Three-photon Rabi model with a Kerr term: can a converged truncation be trusted?

A doublet (σz = ±1, σ₊ = σ₋† = |↑⟩⟨↓|) couples to an untruncated oscillator a. In units of a's quantum,
H = a†a + 1.5σz + 0.001875a†²a² + 0.05(a³ + a†³)(σ₊ + σ₋).
Among the states that H connects to |0,↓⟩ (no quanta), the lowest level seems to settle when a few are kept. Is that plateau the sector's ground energy?

Bounds are rounded outwards (lower ones down, upper ones up). Gaps and percentages come from the printed numbers.

a³σ₊ annihilates |0,↓⟩, and a†³σ₊ and a†³σ₋ alternately generate |0,↓⟩, |3,↑⟩, |6,↓⟩, |9,↑⟩, |12,↓⟩, …. In this chain d(n) = ⟨n|H|n⟩ and β(n) = ⟨n−1|H|n⟩², counting sites from 0.
|6j,↓⟩: d(2j) = 6j − 1.5 + 0.001875(6j)(6j−1) = 0.0675j² + 5.98875j − 1.5, β(2j) = 0.0025(6j)(6j−1)(6j−2).
|6j+3,↑⟩: d(2j+1) = (6j+3) + 1.5 + 0.001875(6j+3)(6j+2) = 0.0675j² + 6.05625j + 4.51125, β(2j+1) = 0.0025(6j+3)(6j+2)(6j+1).
Thus d = −1.5, 4.51125, 4.55625, 10.635, 10.7475, 16.89375, 17.07375, 23.2875, … and β = 0, 0.015, 0.3, 1.26, 3.3, 6.825, 12.24, 19.95, ….

Cut after sites 1, 2, 3, 4, 6 and 8, the chain gives the upper bounds −1.50249428, −1.50251498, −1.50251534, −1.50251535, −1.50251535 and −1.50251535.

Further along, a flat wave of alternating sign has about this energy:
n | (d(n) + d(n+1))/2 | β(n+1) | β(n+2) | mean d minus both √β
2 | 7.595625 | 1.26 | 3.3 | 4.66
4 | 13.820625 | 6.825 | 12.24 | 7.71
10 | 33.305625 | 81.84 | 107.1 | 13.9
20 | 68.480625 | 595.665 | 686.4 | 17.9
40 | 148.955625 | 4539.315 | 4882.5 | 11.7
100 | 471.380625 | 68858.265 | 70930.8 | −57.4
200 | 1278.755625 | 545416.515 | 553611.3 | −204
400 | 3906.005625 | 4341633.015 | 4374222.3 | −269
1000 | 19887.755625 | 67635082.515 | 67838055.3 | 3427

For any weight q > 0, a link can lower the energy by at most qψ(n)² + (β/q)ψ(n−1)², by a completed square. So H ≥ diag R, with R(n) = d(n) − q(n) − β(n+1)/q(n+1) and q(0) = 0. The weights q(2j) = 0.00125(6j)(6j−1) and q(2j+1) = 0.00125(6j+3)(6j+2) give
R(2j) = 0.0675j² + 5.98875j − 1.5 − 0.00125(6j)(6j−1) − 2(6j+1) = 0.0225j² − 6.00375j − 3.5,
R(2j+1) = 0.0675j² + 6.05625j + 4.51125 − 0.00125(6j+3)(6j+2) − 2(6j+4) = 0.0225j² − 5.98125j − 3.49625.
So the lowest energy is E ≥ R(266) = −403.99625.

Now keep up to 416 sites exact. Positive Schur pivots on those sites prove each lower bound. With S = d(0) − E ≈ 287:
last site kept | lower (pivots) | upper (chain cut there) | gap/S | time
51 | −404 (tail) | −1 | 1.4 | 9 ms
100 | −404 (tail) | −35 | 1.3 | 10 ms
167 | −404 (tail) | −129 | 0.96 | 20 ms
243 | −404 (tail) | −223 | 0.63 | 30 ms
326 | −385 | −280 | 0.37 | 40 ms
415 | −288.4134 | −288.4117 | 5.9e-6 | 50 ms
(tail): set by the least R further out.

So the plateau is misleading: E lies at least 286.90 below −1.50251535. The last trial state peaks on site 331, |993,↑⟩, with ⟨a†a⟩ ≈ 995 and ⟨σz⟩ ≈ −5e-4, where the chain cut after site 8 has ⟨a†a⟩ ≈ 0.00129 and ⟨σz⟩ ≈ −0.999 (uncertified). The first bound is short by 40% of S.